Closed-form bounds for a C₂₃H₁₇ radical with four hexagons in the Hubbard model

The molecule is C₂₃H₁₇, with the SMILES C=Cc1ccc2cc3ccc([CH]c4ccccc4)cc3cc2c1. Its 23 carbons, numbered in that order, have one π orbital each, and the 26 bonds are 1–2–…–18, 19–20–21–22–23, 3–23, 6–22, 8–20, 11–19 and 13–18. The Hamiltonian is H = −t Σ hᵢⱼ + U Σ nᵢ↑nᵢ↓, where hᵢⱼ = Σσ (c†ᵢσ cⱼσ + h.c.) hops along a bond. Here t = 1 and U = 8, so energies are in units of t.

We bracket E₀, the lowest energy of this finite lattice model with 23 π electrons, from the bond graph and its spectrum. Working figures are rounded, while bounds come from interval arithmetic.

Bounds are rounded outwards (lower ones down, upper ones up), and working figures to the nearest. Gaps and percentages come from the printed bounds, and a percentage after “at least” is rounded down.

The graph is bipartite, with the 12 atoms 2, 4, 6, 8, 10, 12, 14, 16, 18, 19, 21 and 23 on one sublattice and 11 on the other, so by Lieb's theorem the ground state has spin 1/2. Its adjacency matrix A has one zero eigenvalue, and the others are ±x, where y = x² solves y¹¹ − 26y¹⁰ + 289y⁹ − … − 184 = 0. So x = 2.4490, 2.2086, 2.0515, 1.7182, 1.4142 (twice), 1.0933, 1 (twice), 0.7672 and 0.4241. Dropping the repulsion gives E₀ ≥ −2Σx ≥ −31.081.

Langer and Mattis's bound splits H − 46 by spin, into two copies of Tσ + 2Σsᵢ(nᵢσ − ½), where Tσ is one spin's hopping and sᵢ = 2nᵢ,−σ − 1 = ±1 is conserved. With s the diagonal matrix of those signs, each is at least −½tr√(A² + 4 − 2(As + sA)). Changing sign on one sublattice reverses only the last term, so by concavity it can be dropped:
E₀ ≥ 46 − tr√(A² + 4) ≈ 46 − 2(3.1619 + 2.9796 + 2.8651 + 2.6367 + 2×2.4495 + 2.2793 + 2×2.2361 + 2.1421 + 2.0445) − 2 = −10.9608, and the certified bound is E₀ ≥ −10.961.

Counting closed walks avoids the eigenvalues. From tr A² = 52, Jensen's inequality gives E₀ ≥ 46 − 23√(52/23 + 4) ≥ −11.550. The graph has 26 bonds, 36 two-bond paths, 48 three-bond paths, seven three-armed stars and four 6-cycles, so tr A⁴ = 2×26 + 4×36 = 196 and tr A⁶ = 2×26 + 12×36 + 6×48 + 12×7 + 12×4 = 904. The Gauss rule with these moments of y = x² has nodes at the roots of 451y² − 2650y + 2148, 0.971 and 4.905, with weights 15.459 and 7.541. It can only overestimate √(y + 4), whose fourth derivative is negative, so E₀ ≥ −10.971, which recovers 98% of the 0.589 that Jensen lost.

For upper bounds, let the two spins fill the negative levels of −A with opposite staggered potentials ±Δ. At Δ = 3.7, with ω = √(x² + Δ²), each eigenvalue ±x contributes −x²/ω to the hopping energy and Δ/ω to the total staggered moment.

x | eigenvalues | ω | x²/ω | Δ/ω
2.4490 | 2 | 4.437 | 1.352 | 0.834
2.2086 | 2 | 4.309 | 1.132 | 0.859
2.0515 | 2 | 4.231 | 0.995 | 0.874
1.7182 | 2 | 4.079 | 0.724 | 0.907
1.4142 | 4 | 3.961 | 0.505 | 0.934
1.0933 | 2 | 3.858 | 0.310 | 0.959
1.0000 | 4 | 3.833 | 0.261 | 0.965
0.7672 | 2 | 3.779 | 0.156 | 0.979
0.4241 | 2 | 3.724 | 0.048 | 0.994
0.0000 | 1 | 3.700 | 0.000 | 1.000

The hopping energy is −12.498, and the moment per atom is m = 0.9308. Each atom's double occupancy is (1 − mᵢ²)/4, and uneven moments only lower the total, so this spin-density wave's repulsion is at most 46(1 − m²) ≈ 6.146, and E₀ ≤ −6.352. A self-consistent unrestricted determinant reaches −6.363, with |n↑ − n↓| = 0.97 (1), 0.94 (2, 4, 5, 7, 9, 10, 12, 14, 15, 16, 17, 18, 19, 21, 23) and 0.91 (3, 6, 8, 11, 13, 20, 22) on the atoms in brackets.

A product of singlets puts the six-electron ground state on the hexagons {3, 4, 5, 6, 22, 23}, {8, 9, 10, 11, 19, 20} and {13, 14, 15, 16, 17, 18} (at most −2.0481 each) and the two-electron one on 1–2 (4 − √20 = −0.4721), and leaves one electron on each of atoms 7, 12 and 21. The other seven bonds average to zero, so E₀ ≤ −6.616.

With the product of singlets, −10.961 ≤ E₀ ≤ −6.616, a gap of 66% of that state's binding energy from separate atoms. A matrix-product state of bond dimension 200 reaches −8.221, so at least 36% of that gap is on the upper side. The ground state is also a trial state at any other U′, with energy E₀ + (U′ − 8)D, where D = Σ⟨nᵢ↑nᵢ↓⟩. Langer and Mattis's bound is −16.922 at U′ = 4 and −5.398 at U′ = 18.5, so (−5.398 + 8.221)/10.5 ≤ D ≤ (−8.221 + 16.922)/4. The mean double occupancy D/23 therefore lies between 0.011 and 0.095.